An expectation value from energy bounds for a well with exponential walls

(a) A particle on the line has H = −d²/dx² + V with V = (1/4)e^(−3x) + 4e^(2x) (ħ²/2m = 1). E₀ is its lowest energy. Enclose ⟨e^(−x)⟩₀, the average in the eigenstate of energy E₀.
(b) As in (a), with V = (1/2)e^(−3x) + 4e^(2x).
(c) As in (a), with V = 9e^(−3x) + 4e^(2x).

Bounds are rounded outwards (lower ones down, upper ones up). Gaps and percentages come from the rounded numbers as printed.

(a) Put y = e^(−x) > 0, so that y′ = −y and V = y³/4 + 4/y².

If H + λO ≥ e, then E₀ + λ⟨O⟩₀ ≥ e. With an upper bound on E₀, each sign of λ bounds ⟨O⟩₀ from one side. Here O = y. Take ψ = φ = y⁴ e^(−5y/2), so that ψ′/φ = 5y/2 − 4. Averaging over the normalized φ², ⟨yⁿ⁺¹⟩/⟨yⁿ⟩ = (n + 8)/5, so ⟨1/y²⟩ = 25/42, ⟨y⟩ = 8/5, ⟨y²⟩ = 72/25 and ⟨y³⟩ = 144/25. Then
  kinetic = ⟨25y²/4 − 20y + 16⟩ = 18 − 32 + 16 = 2
  potential = ⟨y³/4 + 4/y²⟩ = 36/25 + 50/21 = 2006/525
and E₀ ≤ 2 + 2006/525 = 3056/525 < 5.83. That decimal is used below.

For real W(x), integrating ‖ψ′ + Wψ‖² by parts gives H = A†A + U, with A = d/dx + W and U = V + W′ − W². As A†A ≥ 0, H ≥ inf U, and a number lies under U if the difference can be written with no negative term.

With λ = 2, V becomes y³/4 + 2y + 4/y². For W = 2/y − 7y/6,
  W′ = 7y/6 + 2/y and W² = 49y²/36 − 14/3 + 4/y²
  U = y³/4 − 49y²/36 + 19y/6 + 14/3 + 2/y
  y(U − 17/2) = y⁴/4 − 49y³/36 + 19y²/6 − 23y/6 + 2 = (y − 2)²[(1/4)(y − 13/18)² + 19/648] + (9/16)(y − 14/9)² ≥ 0
so H + 2O ≥ 17/2 = 8.5. Hence ⟨O⟩₀ ≥ (17/2 − 5.83)/2 = 267/200 = 1.335.

With λ = −2, V becomes y³/4 − 2y + 4/y². For W = −5y/4 + 3/2 + 17/(12y),
  W′ = 5y/4 + 17/(12y) and W² = 25y²/16 − 15y/4 − 31/24 + 17/(4y) + 289/(144y²)
  U = y³/4 − 25y²/16 + 3y + 31/24 − 17/(6y) + 287/(144y²)
  y²(U − 25/12) = y⁵/4 − 25y⁴/16 + 3y³ − 19y²/24 − 17y/6 + 287/144 = (y − 12/5)²[(y − 6/5)²(y/4 + 11/160) + (27/160)(y − 10/9)²] + (1/8)(y − 482/375)² + 12229/750000 ≥ 0
so H − 2O ≥ 25/12 > 2.083. Hence ⟨O⟩₀ ≤ (25/12 − 5.83)/(−2) = 281/150 < 1.874.

So 1.335 ≤ ⟨e^(−x)⟩₀ ≤ 1.874, a gap of 86% of the observable's standard deviation (0.630). Numerically (uncertified) ⟨e^(−x)⟩₀ ≈ 1.6149. On the same scale the lower bound misses it by 44%, and the upper by 41%.

(b) Put y = e^(−x) > 0, so that y′ = −y and V = y³/2 + 4/y².

Take ψ = φ = y^(13/3) e^(−3y), so that ψ′/φ = 3y − 13/3. Averaging over the normalized φ², ⟨yⁿ⁺¹⟩/⟨yⁿ⟩ = (3n + 26)/18, so ⟨1/y²⟩ = 81/115, ⟨y⟩ = 13/9, ⟨y²⟩ = 377/162 and ⟨y³⟩ = 3016/729. Then
  kinetic = ⟨9y² − 26y + 169/9⟩ = 377/18 − 338/9 + 169/9 = 13/6
  potential = ⟨y³/2 + 4/y²⟩ = 1508/729 + 324/115 = 409616/83835
and E₀ ≤ 13/6 + 409616/83835 < 7.06. That decimal is used below.

With λ = 2, V becomes y³/2 + 2y + 4/y². For W = 2/y − 4y/3,
  W′ = 4y/3 + 2/y and W² = 16y²/9 − 16/3 + 4/y²
  U = y³/2 − 16y²/9 + 10y/3 + 16/3 + 2/y
  y(U − 37/4) = y⁴/2 − 16y³/9 + 10y²/3 − 47y/12 + 2 = (y − 3/2)²[(1/2)(y − 5/18)² + 73/324] + (10/9)(y − 9/8)² ≥ 0
so H + 2O ≥ 37/4 = 9.25. Hence ⟨O⟩₀ ≥ (37/4 − 7.06)/2 = 219/200 = 1.095.

With λ = −2, V becomes y³/2 − 2y + 4/y². For W = −27y/16 + 25/16 + 23/(16y),
  W′ = 27y/16 + 23/(16y) and W² = 729y²/256 − 675y/128 − 617/256 + 575/(128y) + 529/(256y²)
  U = y³/2 − 729y²/256 + 635y/128 + 617/256 − 391/(128y) + 495/(256y²)
  y²(U − 193/50) = y⁵/2 − 729y⁴/256 + 635y³/128 − 9279y²/6400 − 391y/128 + 495/256 = (y − 9/4)²[(y − 1)²(y/2 + 55/144) + 47y²/2304] + 19y³/4608 + 5849y²/921600 ≥ 0
so H − 2O ≥ 193/50 = 3.86. Hence ⟨O⟩₀ ≤ (193/50 − 7.06)/(−2) = 8/5 = 1.6.

So 1.095 ≤ ⟨e^(−x)⟩₀ ≤ 1.600, a gap of 98% of the observable's standard deviation (0.515). Numerically (uncertified) ⟨e^(−x)⟩₀ ≈ 1.4043. On the same scale the lower bound misses it by 60%, and the upper by 38%.

(c) Put y = e^(−x) > 0, so that y′ = −y and V = 9y³ + 4/y².

Take ψ = φ = y⁷ e^(−9y), so that ψ′/φ = 9y − 7. Averaging over the normalized φ², ⟨yⁿ⁺¹⟩/⟨yⁿ⟩ = (n + 14)/18, so ⟨1/y²⟩ = 27/13, ⟨y⟩ = 7/9, ⟨y²⟩ = 35/54 and ⟨y³⟩ = 140/243. Then
  kinetic = ⟨81y² − 126y + 49⟩ = 105/2 − 98 + 49 = 7/2
  potential = ⟨9y³ + 4/y²⟩ = 140/27 + 108/13 = 4736/351
and E₀ ≤ 7/2 + 4736/351 = 11929/702 < 17.00. That decimal is used below.

With λ = 10, V becomes 9y³ + 10y + 4/y². For W = 2/y − 17y/4,
  W′ = 17y/4 + 2/y and W² = 289y²/16 − 17 + 4/y²
  U = 9y³ − 289y²/16 + 57y/4 + 17 + 2/y
  y(U − 957/40) = 9y⁴ − 289y³/16 + 57y²/4 − 277y/40 + 2 = (y − 5/6)²[9(y − 1/2)² + 95y/16 + 63/100] + 19y²/1200 + y/576 ≥ 0
so H + 10O ≥ 957/40 = 23.925. Hence ⟨O⟩₀ ≥ (957/40 − 17)/10 = 277/400 > 0.692.

With λ = −10, V becomes 9y³ − 10y + 4/y². For W = −26y/5 + 29/10 + 13/(10y),
  W′ = 26y/5 + 13/(10y) and W² = 676y²/25 − 754y/25 − 511/100 + 377/(50y) + 169/(100y²)
  U = 9y³ − 676y²/25 + 634y/25 + 511/100 − 156/(25y) + 231/(100y²)
  y²(U − 849/100) = 9y⁵ − 676y⁴/25 + 634y³/25 − 169y²/50 − 156y/25 + 231/100 = (y − 21/20)²[9y(y − 2/3)² + (1700/441)(y − 25/34)² + 83/7497] + 113y⁴/22050 + 59y³/35280 ≥ 0
so H − 10O ≥ 849/100 = 8.49. Hence ⟨O⟩₀ ≤ (849/100 − 17)/(−10) = 851/1000 = 0.851.

So 0.692 ≤ ⟨e^(−x)⟩₀ ≤ 0.851, a gap of 72% of the observable's standard deviation (0.222). Numerically (uncertified) ⟨e^(−x)⟩₀ ≈ 0.7855. On the same scale the lower bound misses it by 42%, and the upper by 30%.